Binary alloy on the bcc lattice, with V₁, V₂, V₃, W₁ and W₂

The infinite bcc lattice consists of the integer points (x, y, z) with all three coordinates even or all odd, with metric R² = x² + y² + z². Each site has an occupation n = 0 or 1, and H = Σ V nᵢnⱼ + Σ W nᵢnⱼnₖ, counting each pair once, with couplings labelled by symmetry class. A solute atom has n = 1, and a host atom n = 0. W₁ acts on every image of the triangle (0,0,0), (2,0,0), (1,1,1) (12 per site). W₂ acts on every image of the triangle (0,0,0), (2,2,0), (1,1,1) (12 per site).

class | R² | example | pairs per site
1 | 3 | (0,0,0) to (1,1,1) | 4
2 | 4 | (0,0,0) to (2,0,0) | 3
3 | 8 | (0,0,0) to (2,2,0) | 6

Bound the least energy per site E₀ at each concentration θ from 0 to 1, for (V₁, V₂, V₃, W₁, W₂) = (−10, 9, 3, 1, −1) and (3, −2, 2, 1, −1).

With spatial averages θ = ⟨n⟩, P = ⟨nᵢnⱼ⟩ and T = ⟨nᵢnⱼnₖ⟩, the energy per site is E = 4V₁P₁ + 3V₂P₂ + 6V₃P₃ + 12W₁T₁ + 12W₂T₂. An inequality that holds in every state of a small cluster can be averaged over all the cluster's symmetry images. That makes it a linear constraint on these moments in any configuration, periodic or not. Below, a, b, c, … are the values on a cluster's sites, in order, and brackets give the classes of their pairs. Coexisting domains of two structures attain the chord between their points (θ, E). Kanamori's method proves a chord to be E₀ by writing E minus the chord as a sum of nonnegative terms.

For (−10, 9, 3, 1, −1), E = −40P₁ + 27P₂ + 18P₃ + 12T₁ − 12T₂. A search of periodic cells suggests these structures, with moments (θ, P₁, P₂, P₃, T₁, T₂):
I: the pure host; (0, 0, 0, 0, 0, 0); E = 0
II: solute atoms only at (0,0,0), with periods (1,1,1), (−1,3,−1), (−1,−1,3) (4-site cell, space group R-3m); (1/4, 1/16, 0, 0, 0, 0); E = −5/2
III: solute atoms only where x + y + z ≡ 0, 1 mod 4 (4-site cell, B32 order); (1/2, 1/4, 0, 1/2, 0, 1/4); E = −4
IV: host atoms only at (0,0,0), with periods (1,1,1), (−1,3,−1), (−1,−1,3) (4-site cell, space group R-3m); (3/4, 9/16, 1/2, 1/2, 3/8, 3/8); E = 0
V: the pure solute; (1, 1, 1, 1, 1, 1); E = 5

On the rhombus a (1,−1,−1), b (0,0,0), c (2,0,0), d (1,1,1) [ad in class 3; abc, bcd in T₁; abd, acd in T₂], ⟨abc(1−d) + 2ad(1−b)(1−c) + bcd(1−a)⟩ = 2P₃ + 2T₁ − 4T₂, so L₁ = P₃ + T₁ − 2T₂ ≥ 0.
On the octahedron a (1,1,−1), b (0,0,0), c (2,0,0), d (0,2,0), e (2,2,0), f (1,1,1) [ab, ac, ad, ae, bf, cf, df, ef in class 1; af, bc, bd, ce, de in 2; be, cd in 3], the integer N = b+c+d+e−a−f has ⟨N⟩ = 2θ and ⟨N²⟩ = 6θ − 16P₁ + 10P₂ + 4P₃, so N(N−1) ≥ 0 gives L₂ = 2θ − 8P₁ + 5P₂ + 2P₃ ≥ 0.
Chord I–II is exact, as E + 10θ = 6L₁ + 5L₂ + 2P₂ + 2P₃ + 6T₁ ≥ 0.
On the square a (0,0,0), b (2,0,0), c (0,2,0), d (2,2,0) [ab, ac, bd, cd in 2; ad, bc in 3], N = a+b+c+d has ⟨N⟩ = 4θ and ⟨N²⟩ = 4θ + 8P₂ + 4P₃, so (N−1)(N−2) ≥ 0 gives L₃ = 1 − 4θ + 4P₂ + 2P₃ ≥ 0.
On a (0,0,0), b (2,0,0), c (0,2,0), d (2,2,0), e (1,1,1), add these lines, whose means follow the arrows:
  e → θ
  −(ae + be + ce + de) → −4P₁
  abe + ace + bde + cde → 4T₁
  ade + bce → 2T₂
Over 2⁵ states the least sum is 0, so L₄ = θ − 4P₁ + 4T₁ + 2T₂ ≥ 0.
Chord II–III is exact, as E − (−6θ − 1) = (34/5)L₁ + (23/5)L₂ + L₃ + (4/5)L₄ + 2T₁ ≥ 0.
On (0,0,0), (2,0,0), (1,1,1) [ac, bc in class 1; abc in T₁], L₅ = ⟨c(1−a)(1−b)⟩ = θ − 2P₁ + T₁ ≥ 0.
On (0,0,0), (2,0,0), (1,1,1) [ac, bc in 1; ab in 2; abc in T₁], L₆ = ⟨(1−a)(1−b)(1−c)⟩ = 1 − 3θ + 2P₁ + P₂ − T₁ ≥ 0.
On the rhombus a (1,−1,−1), b (0,0,0), c (2,0,0), d (1,1,1) [ab, ac, bd, cd in 1; bc in 2; ad in 3; abc, bcd in T₁; abd, acd in T₂], ⟨a(1−b)(1−c)(1−d) + 2bc(1−a)(1−d) + d(1−a)(1−b)(1−c)⟩ = 2θ − 4P₁ + 2P₂ − 2P₃ − 2T₁ + 4T₂, so L₇ = θ − 2P₁ + P₂ − P₃ − T₁ + 2T₂ ≥ 0.
On the sites of L₄, add:
  3e → 3θ
  −2(ae + be + ce + de) → −8P₁
  abe + ace + bde + cde → 4T₁
  ade + bce → 2T₂
Over 2⁵ states the least sum is 0, so L₈ = 3θ − 8P₁ + 4T₁ + 2T₂ ≥ 0.
On the octahedron a (1,1,−1), b (0,0,0), c (2,0,0), d (0,2,0), e (2,2,0), f (1,1,1), add:
  a + f − 2(b + c + d + e) → −6θ
  2(bc + bd + ce + de) − 4af → 4P₂
  2(be + cd) → 4P₃
  2(abf + acf + adf + aef) − (abc + abd + ace + ade + bcf + bdf + cef + def) → 0
  −(abe + acd + bef + cdf) → −4T₂
Over 2⁶ states the least sum is −2, so L₉ = 1 − 3θ + 2P₂ + 2P₃ − 2T₂ ≥ 0.
Chord III–IV is exact, as E − (16θ − 12) = 13L₅ + L₆ + 4L₇ + L₈ + 11L₉ ≥ 0.
On (0,0,0), (2,2,0) [in class 3], L₁₀ = ⟨(1−a)(1−b)⟩ = 1 − 2θ + P₃ ≥ 0.
Chord IV–V is exact, as E − (20θ − 15) = 19L₅ + 3L₆ + 4L₇ + 10L₉ + 2L₁₀ ≥ 0.

The formation energies E − 5θ are −15/4 (II), −13/2 (III) and −15/4 (IV). A linear program at fixed θ also bounds E₀, starting from the range that the one-site moment leaves each term alone (Fréchet's inequalities). The table gives its bound at the θ of II, III and IV as larger clusters are admitted, and the worst gap there, relative to the 21/4 by which III beats a random arrangement with the same θ, which has E = 5/4.

θ | 1/4 | 1/2 | 3/4 | gap
each term alone (Fréchet) | −13 | −26 | −27/2 | 419%
plus L on ≤ 3 sites | −10 | −20 | −15/2 | 305%
plus L on ≤ 4 sites | −5 | −27/4 | −5/2 | 52%
plus L on ≤ 5 sites | −47/10 | −129/20 | −5/2 | 48%
plus L on ≤ 6 sites | −5/2 | −4 | 0 | 0

For (3, −2, 2, 1, −1), E = 12P₁ − 6P₂ + 12P₃ + 12T₁ − 12T₂. The candidates are:
I: θ = 0, E = 0
VI: solute atoms only where 2x + z ≡ 0 mod 5 (5-site cell, space group I4/m); (1/5, 0, 1/15, 0, 0, 0); E = −2/5
VII: solute atoms only where z ≡ 0 mod 3 (3-site cell, C11b order); (1/3, 0, 2/9, 1/9, 0, 0); E = 0
VIII: solute atoms only where x ≡ 0 mod 2 (2-site cell, B2 order); (1/2, 0, 1/2, 1/2, 0, 0); E = 3
IX: host atoms only at (0,2,−2), (0,0,0), (2,0,0), (4,0,0), (−2,2,0), (0,2,0), (2,2,0), (4,2,0), (0,4,0), (2,4,0), (−1,−1,1), (−3,1,1), (2,0,2), (0,2,2), (2,2,2), (4,2,2), (2,4,2), (1,−1,3), (−1,1,3), (0,2,4), (2,2,4), (0,0,6), with periods (0,6,0), (5,3,−3), (3,3,5) (51-site cell, space group Cm); (29/51, 11/51, 20/51, 113/306, 14/153, 29/306); E = 236/51
X: host atoms only at (0,2,−2), (0,0,0), (2,0,0), (4,0,0), (−2,2,0), (2,2,0), (0,4,0), (−1,−1,1), (−3,1,1), (2,0,2), (0,2,2), (4,2,2), (2,4,2), (1,−1,3), (−1,1,3), (0,2,4), (2,2,4), (0,0,6), with periods (0,6,0), (5,3,−3), (3,3,5) (51-site cell, space group I4); (11/17, 19/51, 20/51, 73/153, 26/153, 43/153); E = 332/51
XI: host atoms only where x + y + z ≡ 0 mod 4 (4-site cell, D0₃ order); (3/4, 1/2, 1/2, 3/4, 1/4, 1/2); E = 9
V: θ = 1, E = 18

On a (0,0,0), b (2,0,0), c (0,2,0), d (1,1,1), e (0,0,2), add:
  a → θ
  −ad → −P₁
  −(ab + ac + ae) → −3P₂
  bc + be + ce → 3P₃
  abd + acd + ade → 3T₁
  −(bcd + bde + cde) → −3T₂
Over 2⁵ states the least sum is 0, so L₁₁ = θ − P₁ − 3P₂ + 3P₃ + 3T₁ − 3T₂ ≥ 0.
Chord I–VI is exact, as E + 2θ = 3L₁ + 2L₁₁ + 14P₁ + 3P₃ + 3T₁ ≥ 0.
On (0,0,0), (2,2,0), (1,1,1) [ac, bc in class 1; abc in T₂], ⟨ac(1−b) + bc(1−a)⟩ = 2P₁ − 2T₂, so L₁₂ = P₁ − T₂ ≥ 0.
On the centred tetrahedron a (0,0,0), b (2,2,0), c (1,1,1), d (2,0,2), e (0,2,2) [ac, bc, cd, ce in 1; ab, ad, ae, bd, be, de in 3], N = a+b+c+d+e has ⟨N⟩ = 5θ and ⟨N²⟩ = 5θ + 8P₁ + 12P₃, so (N−1)(N−2) ≥ 0 gives L₁₃ = 1 − 5θ + 4P₁ + 6P₃ ≥ 0.
Chord VI–VII is exact, as E − (3θ − 1) = 2L₁₁ + 6L₁₂ + L₁₃ + 4P₁ + 6T₁ ≥ 0.
On the sites of L₇, ⟨abd(1−c) + acd(1−b) + 2(1−a)(1−b)(1−c)(1−d)⟩ = 2 − 8θ + 8P₁ + 2P₂ + 2P₃ − 4T₁ − 2T₂, so L₁₄ = 1 − 4θ + 4P₁ + P₂ + P₃ − 2T₁ − T₂ ≥ 0.
On a (−2,0,0), b (0,0,0), c (2,0,0), d (0,2,0), e (−1,1,1), f (1,1,1), g (0,0,2), add:
  4b − (a + c + e + f) − 2(d + g) → −4θ
  ae + cf + de + df + eg + fg − 3(be + bf) → 0, in class 1
  −(ab + bc) − 2(bd + bg) → −6P₂
  2dg + ad + ag + cd + cg → 6P₃
  2(bde + bdf + bef + beg + bfg) + abe + bcf → 12T₁
  −(ade + aeg + cdf + cfg + deg + dfg) → −6T₂
Over 2⁷ states the least sum is −2, so L₁₅ = 1 − 2θ − 3P₂ + 3P₃ + 6T₁ − 3T₂ ≥ 0.
Chord VII–VIII is exact, as E − (18θ − 6) = 3L₁₄ + 3L₁₅ ≥ 0.
On (0,0,0), (2,2,0), (1,1,1) [ac, bc in 1; ab in 3; abc in T₂], L₁₆ = ⟨(1−a)(1−b)(1−c)⟩ = 1 − 3θ + 2P₁ + P₃ − T₂ ≥ 0.
On a (1,1,−1), b (0,0,0), c (2,0,0), d (0,2,0), e (1,1,1), add:
  2b + a + e → 4θ
  −(ac + ad + ce + de) − 2(ab + be) → −8P₁
  −2(ae + bc + bd) → −6P₂
  2cd → 2P₃
  2(abc + abd + abe + ace + ade + bce + bde) → 14T₁
  −(acd + cde) → −2T₂
Over 2⁵ states the least sum is 0, so L₁₇ = 2θ − 4P₁ − 3P₂ + P₃ + 7T₁ − T₂ ≥ 0.
On the sites of L₁₁, add:
  2a − (b + c + d + e) → −2θ
  bd + cd + de − 2ad → P₁
  −(ab + ac + ae) → −3P₂
  bc + be + ce → 3P₃
  abd + acd + ade → 3T₁
  −(bcd + bde + cde) → −3T₂
Over 2⁵ states the least sum is −1, so L₁₈ = 1 − 2θ + P₁ − 3P₂ + 3P₃ + 3T₁ − 3T₂ ≥ 0.
On the centred tetrahedron a (0,0,0), b (2,2,0), c (1,1,1), d (2,0,2), e (0,2,2), add:
  −2(a + b + d + e) − 3c → −11θ
  2(ac + bc + cd + ce) → 8P₁
  ab + ad + ae + bd + be + de → 6P₃
  −(abc + acd + ace + bcd + bce + cde) → −6T₂
Over 2⁵ states the least sum is −3, so L₁₉ = 3 − 11θ + 8P₁ + 6P₃ − 6T₂ ≥ 0.
On the sites of L₉, add:
  −(a + f) − 2(b + c + d + e) → −10θ
  −2af → −2P₂
  2(be + cd) → 4P₃
  2(abf + acf + adf + aef) + abc + abd + ace + ade + bcf + bdf + cef + def → 16T₁
  −(abe + acd + bef + cdf) → −4T₂
Over 2⁶ states the least sum is −4, so L₂₀ = 2 − 5θ − P₂ + 2P₃ + 8T₁ − 2T₂ ≥ 0.
Chord VIII–IX is not proved: E − ((166/7)θ − 3424/385) = (2676/385)L₁₆ + (48/55)L₁₇ + (388/385)L₁₈ + (4/55)L₁₉ + (138/385)L₂₀ ≥ 0 falls 2/55 short.
Chord IX–X is not proved: E − (24θ − 498/55) = (432/55)L₁₆ + (72/55)L₁₇ + (36/55)L₁₈ + (6/55)L₁₉ + (6/55)L₂₀ ≥ 0 falls 98/2805 short.
On the sites of L₇, ⟨2ad(1−b)(1−c) + b(1−a)(1−c)(1−d) + c(1−a)(1−b)(1−d)⟩ = 2θ − 4P₁ − 2P₂ + 2P₃ + 4T₁ − 2T₂, so L₂₁ = θ − 2P₁ − P₂ + P₃ + 2T₁ − T₂ ≥ 0.
Chord X–XI is not proved: E − ((508/21)θ − 13670/1491) = (594/71)L₁₆ + (740/497)L₁₇ + (740/1491)L₁₈ + (152/1491)L₁₉ + (22/497)L₂₁ ≥ 0 falls 38/1491 short, at moments (47/71, 29/71, 27/71, 63/142, 13/71, 39/142) for which no structure was found.
On (0,0,0), (1,1,1) [in class 1], L₂₂ = ⟨(1−a)(1−b)⟩ = 1 − 2θ + P₁ ≥ 0.
Chord XI–V is exact, as E − (36θ − 18) = 6L₅ + 6L₆ + 4L₁₈ + 8L₂₂ ≥ 0.
The formation energies E − 18θ are −4 (VI), −6 (VII), −6 (VIII), −286/51 (IX), −262/51 (X) and −9/2 (XI).

The searches whose results were kept took 9 s.